From density inequalities to an energy bound: No³¹⁺

The nobelium ion No³¹⁺ has 71 electrons and a fixed nucleus, with H = Σᵢ(−½∇ᵢ² − 102/rᵢ) + W (continuum, nonrelativistic, atomic units), where W sums 1/rᵢⱼ over 2485 pairs. A state with density ρ has kinetic energy T ≥ K∫ρ^(5/3) with K = 2.235 (Lieb–Thirring, with Frank, Hundertmark, Jex and Nam's constant), and ⟨W⟩ ≥ D(ρ) − C∫ρ^(4/3) with C = 1.68 (Lieb–Oxford), where D is the Hartree energy. Use them to bound No³¹⁺'s lowest energy E.

Bounds are rounded outwards (lower ones down, upper ones up). Gaps and percentages come from the printed numbers.

The Hartree–Fock determinant [Xe] 4f¹⁴ 5d³ ⁴F gives E ≤ −32378. It has T = 32379 against K∫ρ^(5/3) = 24115, and a repulsion 475 below its Hartree energy against the allowance C∫ρ^(4/3) = 1040 (ρ spherically averaged). So Lieb–Thirring gives away 8264, or 26% of T, and Lieb–Oxford 565.

Without W, Lieb–Thirring gives E ≥ −1.471 × 102² × 71^(1/3) ≥ −63373, where the exact shells give −102²(2/2 + 8/8 + 18/18 + 32/32 + 11/50) ≥ −43905. To keep W, use D(ρ) ≥ ∫Vρ − D(σ), which drops D(ρ − σ) ≥ 0. Here σ is a sum of Gaussians of charges q and radii a, with the potential V = Σq erf(r/a)/r. Then E ≥ 71μ − D(σ) + ∫min[Kρ^(5/3) − Cρ^(4/3) − (102/r − V + μ)ρ], minimized over ρ at each point. With (q, a) = (1.1, 0.0059), (6.9, 0.028), (22.2, 0.09), (40.5, 0.25) and μ = −49, E ≥ −48903. That is still 4998 below the bare shells.

Instead, apply Lieb–Thirring only to a share ε of T, just to tame the concave term, and keep the rest exact. As f(ρ) = εKρ^(5/3) − Cρ^(4/3) ≥ −C²ρ/(4εK), that costs about εT + 71C²/(4εK) = 32379ε + 22.4/ε, which suggests ε ≈ 0.026. The full bound is best at ε = 0.026, which leaves 71 electrons in h = −0.487∇² − 102/r + V − C²/(0.104K), a shift of about 12.1. Then (q, a) = (1.2, 0.0083), (4.9, 0.032), (14.7, 0.086), (34.3, 0.23), (15.9, 0.48) gives D(σ) ≤ 10198.64 (the unrounded sum of self-energies near 69.2, 299, 1002, 2041, 210 and cross terms near 201, 230, 202, 44.8, 886, 817, 183, 2317, 541, 1156) and, per electron, the lower bounds 1s² −4704.39, 2s² −864.61, 2p⁶ −839.60, 3s² −256.17, 3p⁶ −243.89, 3d¹⁰ −221.11, 4s² −98.65, 4p⁶ −92.86, 4d¹⁰ −82.08, 4f¹⁴ −67.13, 5s² −52.95, 5p⁶ −50.41, 5d³ −45.80, so E ≥ −23423.22 − 10198.64 ≥ −33622.

A better line under f is a tangent to its convex envelope g, taken at the local value of σ: f(ρ) ≥ g(σ) + g′(σ)(ρ − σ). For ε = 0.037, g = f above ρ = (C/(2εK))³ = 1048, where the determinant has about 20 electrons. Now h = −0.4815∇² − 102/r + V + g′(σ), with (q, a) = (0.16, 0.0044), (1.2, 0.01), (5.1, 0.034), (14, 0.087), (32.7, 0.22), (18, 0.46). The tables give its terms at a few radii (adding V's parts as rounded), and then its filled levels beside the unscreened ones.

r | σ | V | g′(σ)
0.01 | 107000 | 16 + 101 + 165 + 181 + 168 + 44 = 675 | 204
0.02 | 24600 | 8 + 60 + 152 + 178 + 167 + 44 = 609 | 51.4
0.05 | 5980 | 3 + 24 + 98 + 163 + 165 + 44 = 497 | 4.75
0.1 | 1500 | 2 + 12 + 51 + 125 + 157 + 43 = 390 | −7.58
0.2 | 288 | 0.8 + 6.0 + 25.5 + 69.9 + 131.0 + 41.5 = 274.7 | −8.53
0.5 | 13.3 | 0.3 + 2.4 + 10.2 + 28.0 + 65.3 + 31.5 = 137.7 | −8.53
1 | 0.294 | 0.2 + 1.2 + 5.1 + 14.0 + 32.7 + 18.0 = 71.2 | −8.53

subshell | electrons | −102²/(1.926n²) | determinant's orbital energy | level ≥
1s | 2 | −5402 | −4636 | −4565.88
2s | 2 | −1350 | −856 | −846.75
2p | 6 | −1350 | −831 | −824.78
3s | 2 | −600 | −251 | −250.21
3p | 6 | −600 | −238 | −239.08
3d | 10 | −600 | −215 | −218.19
4s | 2 | −338 | −91.5 | −94.55
4p | 6 | −338 | −85.5 | −89.08
4d | 10 | −338 | −74.4 | −78.71
4f | 14 | −338 | −59.0 | −63.97
5s | 2 | −216 | −42.9 | −49.14
5p | 6 | −216 | −40.0 | −46.70
5d | 3 | −216 | −35.4 | −42.22

With D(σ) ≤ 10284.56 (the unrounded sum of self-energies near 2.32, 57.4, 305, 899, 1939, 281 and cross terms near 19.8, 26.9, 29.0, 26.8, 7.06, 195, 216, 201, 53.0, 863, 845, 225, 2184, 607, 1303) and ∫[σg′(σ) − g(σ)] ≤ 316.80, E ≥ −22802.14 − 10284.56 − 316.80 ≥ −33404. Other shares, with σ refitted, give:

ε | constant shift: E ≥ | tangent: E ≥ | gain
0.009 | −34688 | −34682 | 6
0.02 | −33680 | −33593 | 87
0.07 | −34630 | −33583 | 1047
0.1 | −35678 | −33833 | 1845

Evaluating each step in the determinant splits the gap (uncertified):

step | constant, ε = 0.026 | tangent, ε = 0.037
Lieb–Oxford | 565 | 565
Lieb–Thirring on εT | 215 | 306
replacing f by a line | 449 | 143
D(ρ − σ) | 1 | 2
the rest (orbital relaxation, mesh and rounding) | 14 | 10

The pointwise, constant and tangent bounds miss the determinant by 51%, 3.8% and 3.2% of its energy. In the last, Lieb–Oxford causes 55% of the gap. The bound −33404 closes 91% of the bare shells' gap. Onsager's smearing, which needs no share of T, gives the best bound, E ≥ −32837. The pointwise, constant and tangent bounds took 0.7, 1 and 8 seconds, but the constant one started from the σ of Onsager's bound, which took 6.